Handy–Bessis bounds for a linear rotor in the potential 10 cos θ − 15 cos²θ − 8 cos³θ, with M = 1

A linear rigid rotor at an angle θ to a field has H = J² + V, with V = 10 cos θ − 15 cos²θ − 8 cos³θ, in units of its rotational constant. Its angular momentum about the field is M = 1, and J is not truncated. Bound the lowest level of this sector, E₀.

Bounds, including derived ones, are rounded outwards (lower ones down, upper ones up). Widths and widening factors come from the printed numbers, and keep two significant digits.

Let z = cos θ, with a prime for d/dz. The lowest state has no node, so μₜ = ∫zᵗ Gψ dz, with G = (1 − z²)^(1/2), are the moments of a positive measure. For a test function Gh, (H − E)Gh = GR with
  R = (z² − 1)h″ + 4zh′ + (−8z³ − 15z² + 10z + 2 − E)h.
At E = E₀, ∫GRψ dz = 0. Taking h = zᵗ gives
  −8μₜ₊₃ − 15μₜ₊₂ + 10μₜ₊₁ + [(t + 1)(t + 2) − E]μₜ − t(t − 1)μₜ₋₂ = 0
With μ₀ = 1, in terms of E, μ₁ and μ₂,
  μ₃ = 0.25 − 0.125E + 1.25μ₁ − 1.875μ₂
  μ₄ = (−30 + 15E − 102μ₁ − 8Eμ₁ + 305μ₂)/64
  μ₅ = (482 − 305E + 2330μ₁ + 120Eμ₁ − 5007μ₂ − 64Eμ₂)/512
  μ₆ = (−7070 + 4367E + 64E² − 33382μ₁ − 3080Eμ₁ + 80305μ₂ + 1920Eμ₂)/4096

Their Hankel matrix must be positive, also when weighted by 1 − z². For instance,
  μ₂μ₄ − μ₃² = (−4 + 4E − E² − 40μ₁ + 20Eμ₁ + 30μ₂ − 15Eμ₂ − 100μ₁² + 198μ₁μ₂ − 8Eμ₁μ₂ + 80μ₂²)/64 ≥ 0
Where that fails, some h has R > 0, which the integral above forbids at E₀. At E = −8,
  h = −z³ + 20z² + 10z + 7.5
  h′ = −3z² + 40z + 10
  h″ = −6z + 40
  R = 8z⁶ − 145z⁵ − 390z⁴ − 38z³ + 387.5z² + 221z + 35
R is positive for −1 < z < 1, with minimum 1.6 at z ≈ −0.330. As h > 0 too, the local energy E + R/h exceeds E, and E₀ > −8 (Barta).
At E = −5.52,
  h = −z⁵ + 3.3z⁴ − 4.7z³ + 5.5z² − 3.735z + 1.482
  h′ = −5z⁴ + 13.2z³ − 14.1z² + 11z − 3.735
  h″ = −20z³ + 39.6z² − 28.2z + 11
  R = 8z⁸ − 11.4z⁷ − 21.9z⁶ + 11.98z⁵ + 17.596z⁴ − 0.775z³ − 2.82z² − 0.0072z + 0.14464
R is positive for −1 < z < 1, with minimum 0.0045 at z ≈ −0.363. Also h > 0, so E₀ > −5.52.
At E = −4.6,
  h = z³ − 0.4z² + 0.5z − 0.06
  h′ = 3z² − 0.8z + 0.5
  h″ = 6z − 0.8
  R = −8z⁶ − 11.8z⁵ + 12z⁴ + 13.58z³ − 0.74z² − 1.3z + 0.404
R is positive for −1 < z < 1, with minimum 0.084 at z ≈ −0.599. Here h changes sign at z ≈ 0.129. Kept only where h < 0, so that hR < 0, the test function is a trial state of energy below E, so E₀ < −4.6.
At E = −5.47,
  h = z⁵ − 3z⁴ + 4.8z³ − 5.2z² + 3.73z − 1.39
  h′ = 5z⁴ − 12z³ + 14.4z² − 10.4z + 3.73
  h″ = 20z³ − 36z² + 28.8z − 10.4
  R = −8z⁸ + 9z⁷ + 16.6z⁶ − 12.93z⁵ − 10.25z⁴ + 5.426z³ + 3.306z² + 0.0831z + 0.0167
R is positive for −1 < z < 1, with minimum 0.016 at z ≈ −0.0130. Here h < 0, so the local energy E + R/h is below E, and E₀ < −5.47.
The table has the best bounds found as more moments are used, each with an exactly checked h. Diagonalization guides the search for E. The interval's width is relative to the first excitation energy in this sector, E₁ − E₀ ≈ 6.87.

moments up to | matrix size | E₀ | width | seconds
z⁴ | 3 | [−13.9, 2.2] | 2.3 | 0.04
z⁶ | 4 | [−7.3, −4.8] | 0.36 | 0.03
z⁸ | 5 | [−5.518, −5.482] | 0.0052 | 0.04
z¹⁰ | 6 | [−5.5069, −5.498] | 0.0013 | 0.04
z¹² | 7 | [−5.503964, −5.503925] | 5.7×10⁻⁶ | 0.07
z¹⁴ | 8 | [−5.503949, −5.5039366] | 1.8×10⁻⁶ | 0.06
z¹⁶ | 9 | [−5.50394141, −5.50394135] | 8.7×10⁻⁹ | 0.09

With moments up to z⁸: leaving out the matrix weighted by 1 − z² widens the interval to [−37.8, −3.7], by a factor of 950.

Perturbation theory about the free rotor multiplies its lowest state by 1 + h₁ + h₂ + …, with
  h₁ = (−33z + 27z² + 8z³)/18
  h₂ = (−102060z + 109764z² − 130410z³ + 13035z⁴ + 31752z⁵ + 4480z⁶)/68040
Its partial sums, of the terms as rounded, compare with the best bounds on E₀ as follows.

order | energy term | sum | (sum − nearer bound)/(E₁ − E₀)
0 and 1 | −1 | −1.00 | 0.66
2 | −3049/945 ≈ −3.23 | −4.23 | 0.19
3 | −7478/2475 ≈ −3.02 | −7.25 | −0.25
4 | ≈ −1.61 | −8.86 | −0.49
5 | ≈ 1.57 | −7.29 | −0.26
6 | ≈ 5.19 | −2.10 | 0.50

Let E* be the lowest level for M = 2. With test functions (1 − z²) h,
  R = (z² − 1)h″ + 6zh′ + (−8z³ − 15z² + 10z + 6 − E)h
  −8μₜ₊₃ − 15μₜ₊₂ + 10μₜ₊₁ + [(t + 2)(t + 3) − E]μₜ − t(t − 1)μₜ₋₂ = 0
  μ₃ = 0.75 − 0.125E + 1.25μ₁ − 1.875μ₂
  μ₄ = (−90 + 15E − 54μ₁ − 8Eμ₁ + 305μ₂)/64
  μ₅ = (1702 − 305E + 1610μ₁ + 120Eμ₁ − 4495μ₂ − 64Eμ₂)/512
At E = 1.17,
  h = −z⁵ + 6z⁴ − 10z³ + 14z² − 10.89z + 5.89
  h′ = −5z⁴ + 24z³ − 30z² + 28z − 10.89
  h″ = −20z³ + 72z² − 60z + 28
  R = 8z⁸ − 33z⁷ − 20z⁶ + 43.17z⁵ + 22.1z⁴ − 12.07z³ − 5.63z² + 0.9613z + 0.4487
R is positive for −1 < z < 1, with minimum 0.031 at z ≈ −0.717. Also h > 0, so E* > 1.17.
At E = 1.22,
  h = z⁵ − 6z⁴ + 11z³ − 15z² + 11.8z − 6.24
  h′ = 5z⁴ − 24z³ + 33z² − 30z + 11.8
  h″ = 20z³ − 72z² + 66z − 30
  R = −8z⁸ + 33z⁷ + 12z⁶ − 50.22z⁵ − 4.08z⁴ + 19.5z³ + 1.9z² − 1.196z + 0.1728
R is positive for −1 < z < 1, with minimum 0.020 at z ≈ −0.491. Here h < 0, so the local energy E + R/h is below E, and E* < 1.22.
Moments up to z¹⁶ put E* in [1.18823391, 1.18823399], and E* − E₀ in [6.69217526, 6.69217540].